Boundary terms in a cluster bound for the Hubbard model on the triangular lattice at n = 1

Spin-½ electrons move on an infinite two-dimensional lattice. The bond vectors, in the lattice basis, are (1,0), (0,1), (1,1). Each site has six bonds.

  H = −Σ_bonds t T_ij + Σ_sites U d_i,

with T_ij = Σ_σ (c†_iσ c_jσ + h.c.), n_i = n_i↑ + n_i↓ and d_i = n_i↑ n_i↓. Here t = 1 and U = 4. There is n = 1 electron per site, and e is the ground-state energy per site.

Take the cluster 00 01 02 11 12, with sites numbered 1 to 5 in that order. Sites are named by position, so 10 is the site at (1,0). Which equalities between the means of equivalent operators raise its lower bound on e most, starting from equal weights?

Bounds are rounded outwards (lower ones down, upper ones up). Gaps and percentages come from the printed numbers.

Averaging a ground state over the lattice's symmetries keeps its energy and gives equivalent terms equal means. So if a cluster operator h has the same total coefficient, for each type of term, as one cell of H − μ Σ n_i, then e − μ = ⟨h⟩, which is at least the lowest level λ of h over all sectors of particle number and Sᶻ. Each bound has its own best μ, and a cluster's means refer to a mixture of the lowest states of h with the right density. The cluster has the bonds 12 14 23 24 25 35 45. Equal weights give
  h = −(3/7)(T_12 + T_14 + T_23 + T_24 + T_25 + T_35 + T_45) + 0.8(d_1 + d_2 + d_3 + d_4 + d_5) − μ[0.2(n_1 + n_2 + n_3 + n_4 + n_5)],
and e ≥ −1.9710 at μ ≈ 3.27. The largest sector has 100 states. Some of the means that should agree are (uncertified)
  d_1 0.226, d_2 0.138, d_4 0.181;
  T_12 1.069, T_14 1.102, T_24 0.629, T_45 0.774;
  n_1 1.075, n_2 0.852, n_4 0.999.

Upper bounds come from trial states. Uncorrelated sites, filled at random so as to minimize just the on-site terms, have energy 0. A Hartree–Fock state with no appreciable local spins and about equal densities on all sites gives e ≤ −0.9764. Separate strips holding 5/6 of the bonds, in matrix-product states of bond dimension 50, give e ≤ −0.8458. A gap is the distance from a lower bound to −0.9764, relative to the energy 0.9764 gained over the uncorrelated sites.

If operators F and G are equivalent in the lattice, a multiple of F − G may be added to h, and the best one forces ⟨F⟩ = ⟨G⟩. Below, operators are averaged over the permutations generated by (1 3)(4 5). We write S_i for the spin at i, X_ij = Σ_σ (c†_iσ c_jσ + h.c.) n_i,−σ, Y_ij = Σ_σ (c†_iσ c_jσ + h.c.)(n_i,−σ − n_j,−σ)², S_ij = ½ c†_i σ c_j + h.c. (σ being the Pauli matrices) and R_kij = c†_k↑ c†_k↓ (c_i↓ c_j↑ + c_j↓ c_i↑) + h.c. For the five types of operator whose means disagree most, among simple ones on up to three orbitals, imposing just the most violated relation gives
  T_14 − T_24, with mean 0.473: e ≥ −1.9289;
  n_4 T_12 − n_1 T_24, with mean 0.438: e ≥ −1.9551;
  n_4 T_35 − n_1 T_25, with mean 0.415: e ≥ −1.9532;
  Y_14 − Y_24, with mean 0.389: e ≥ −1.9379;
  X_14 − X_24, with mean 0.323: e ≥ −1.9015.
Each step below makes such trials and keeps the best, reoptimizing all coefficients. An arrow is a translation, and ~ another symmetry.
step | F | G | their sites | ⟨F⟩, ⟨G⟩ before | both after | lower bound | its rise as a share of the starting gap
1 | X_14 | X_24 | 00 11 ~ 01 11 | 0.613, 0.290 | 0.420 | −1.9015 | 7.0%
2 | Y_12 | Y_24 | 00 01 ~ 01 11 | 0.638, 0.360 | 0.542 | −1.8799 | 2.2%
3 | X_12 | X_45 | 00 01 → 11 12 | 0.514, 0.339 | 0.449 | −1.8637 | 1.6%
4 | S_2·S_45 | S_1·S_24 | 01 11 12 ~ 00 01 11 | −0.116, −0.231 | −0.166 | −1.8456 | 1.8%
5 | X_42 | X_21 | 11 01 ~ 01 00 | 0.474, 0.356 | 0.416 | −1.8351 | 1.1%
6 | n_1 n_4 | n_2 n_4 | 00 11 ~ 01 11 | 0.957, 0.862 | 0.917 | −1.8299 | 0.5%
7 | n_1 S_2·S_5 | n_4 S_2·S_3 | 00 01 12 ~ 11 01 02 | −0.099, −0.163 | −0.126 | −1.8199 | 1.0%
8 | n_1 d_2 | n_4 d_1 | 00 01 ~ 11 00 | 0.160, 0.130 | 0.147 | −1.8161 | 0.4%
9 | R_124 | R_425 | 00 01 11 ~ 11 01 12 | 0.184, 0.146 | 0.163 | −1.8118 | 0.4%
10 | S_4·S_12 | S_2·S_14 | 11 00 01 ~ 01 00 11 | −0.150, −0.184 | −0.167 | −1.8098 | 0.2%
11 | S_2·S_4 | S_1·S_4 | 01 11 ~ 00 11 | −0.087, −0.113 | −0.091 | −1.8074 | 0.2%
12 | Y_45 | Y_14 | 11 12 ~ 00 11 | 0.550, 0.506 | 0.514 | −1.8058 | 0.2%

At step 2 the largest mismatch, 0.300 between n_2 T_14 and n_1 T_24, would have gained 0.0071, against 0.0216 for the one kept. Steps 1, 2, 3, 4, 5, 6, 7, 8, 9, 10, 11 and 12 bring in operators that h did not contain. Rounded to three decimals, the final certificate, at μ = 3.212, adds to h
  0.3(X_14 − X_24) + 0.043(Y_12 − Y_24) + 0.285(X_12 − X_45) + 0.057(S_2·S_45 − S_1·S_24) + 0.166(X_42 − X_21) + 0.237(n_1 n_4 − n_2 n_4) + 0.269(n_1 S_2·S_5 − n_4 S_2·S_3) + 0.367(n_1 d_2 − n_4 d_1) + 0.327(R_124 − R_425) + 0.227(S_4·S_12 − S_2·S_14) + 0.434(S_2·S_4 − S_1·S_4) + 0.072(Y_45 − Y_14).
With 0, 1, 2, … electrons the lowest levels are about 0.00, −1.90, −3.90, −4.62, −5.018, −5.018, −5.017, −4.79, −4.56, −3.37, −2.42. The proved minimum gives e ≥ −5.0182 + 3.212 = −1.8062. A separate certificate, not shown, has less rounded coefficients, and its own minimum over all particle numbers gives −1.8058.

Optimizing the weights of H's terms imposes 7 relations and gives −1.8280. Whole families, with P_ij = c†_i↑ c†_i↓ c_j↓ c_j↑ + h.c., add to that:
family | more relations | lower bound | share of that gap closed
+ X_ij | 7 | −1.7994 | 3.4%
+ R_kij | 8 | −1.8070 | 2.5%
+ S_k·S_ij | 8 | −1.8089 | 2.2%
+ d_k T_ij | 8 | −1.8096 | 2.2%
+ n_k T_ij | 8 | −1.8109 | 2.0%
+ d_k S_i·S_j | 8 | −1.8133 | 1.7%
+ d_i d_j | 3 | −1.8167 | 1.3%
+ n_k S_i·S_j | 8 | −1.8169 | 1.3%
+ n_i d_j | 7 | −1.8181 | 1.2%
+ S_i·S_j | 3 | −1.8250 | 0.4%
+ P_ij | 3 | −1.8262 | 0.2%
+ n_i n_j | 3 | −1.8273 | 0.1%
+ the families on up to two orbitals together | 29 | −1.7944 | 3.9%
+ the families on up to three orbitals together | 79 | −1.7909 | 4.4%
The first eight families' largest mismatches at the optimized weights are X_42 0.481 against X_21 0.397; R_125 −0.113 against R_423 −0.186; S_4·S_23 0.201 against S_4·S_35 0.142; d_2 T_14 0.095 against d_2 T_45 0.051; n_1 T_25 1.038 against n_1 T_45 0.961; d_2 S_4·S_5 0.017 against d_2 S_1·S_4 −0.006; d_1 d_2 0.017 against d_2 d_4 0.006; n_1 S_4·S_5 −0.089 against n_4 S_3·S_5 −0.131.
The families n_k n_i n_j and Y_ij, with five relations in all, gain next to nothing alone and have no row. The last row took 2 s from a warm start, and the twelve chosen relations reach 92% of its gain over their starting point.

The gap 0.8145 of the best bound splits among the terms of H by the difference of their uncertified means:
term | coefficient per site | mean in the bound | in the best trial state | part of the gap
d_i | 4 | 0.1968 | 0.2500 | 0.213
T_ij | −3 | 0.8593 | 0.6588 | 0.602

Result: −1.7909 ≤ e ≤ −0.9764, a gap of 83%. The lower bound comes from adding the families on up to three orbitals together, by a separate certificate that is not shown.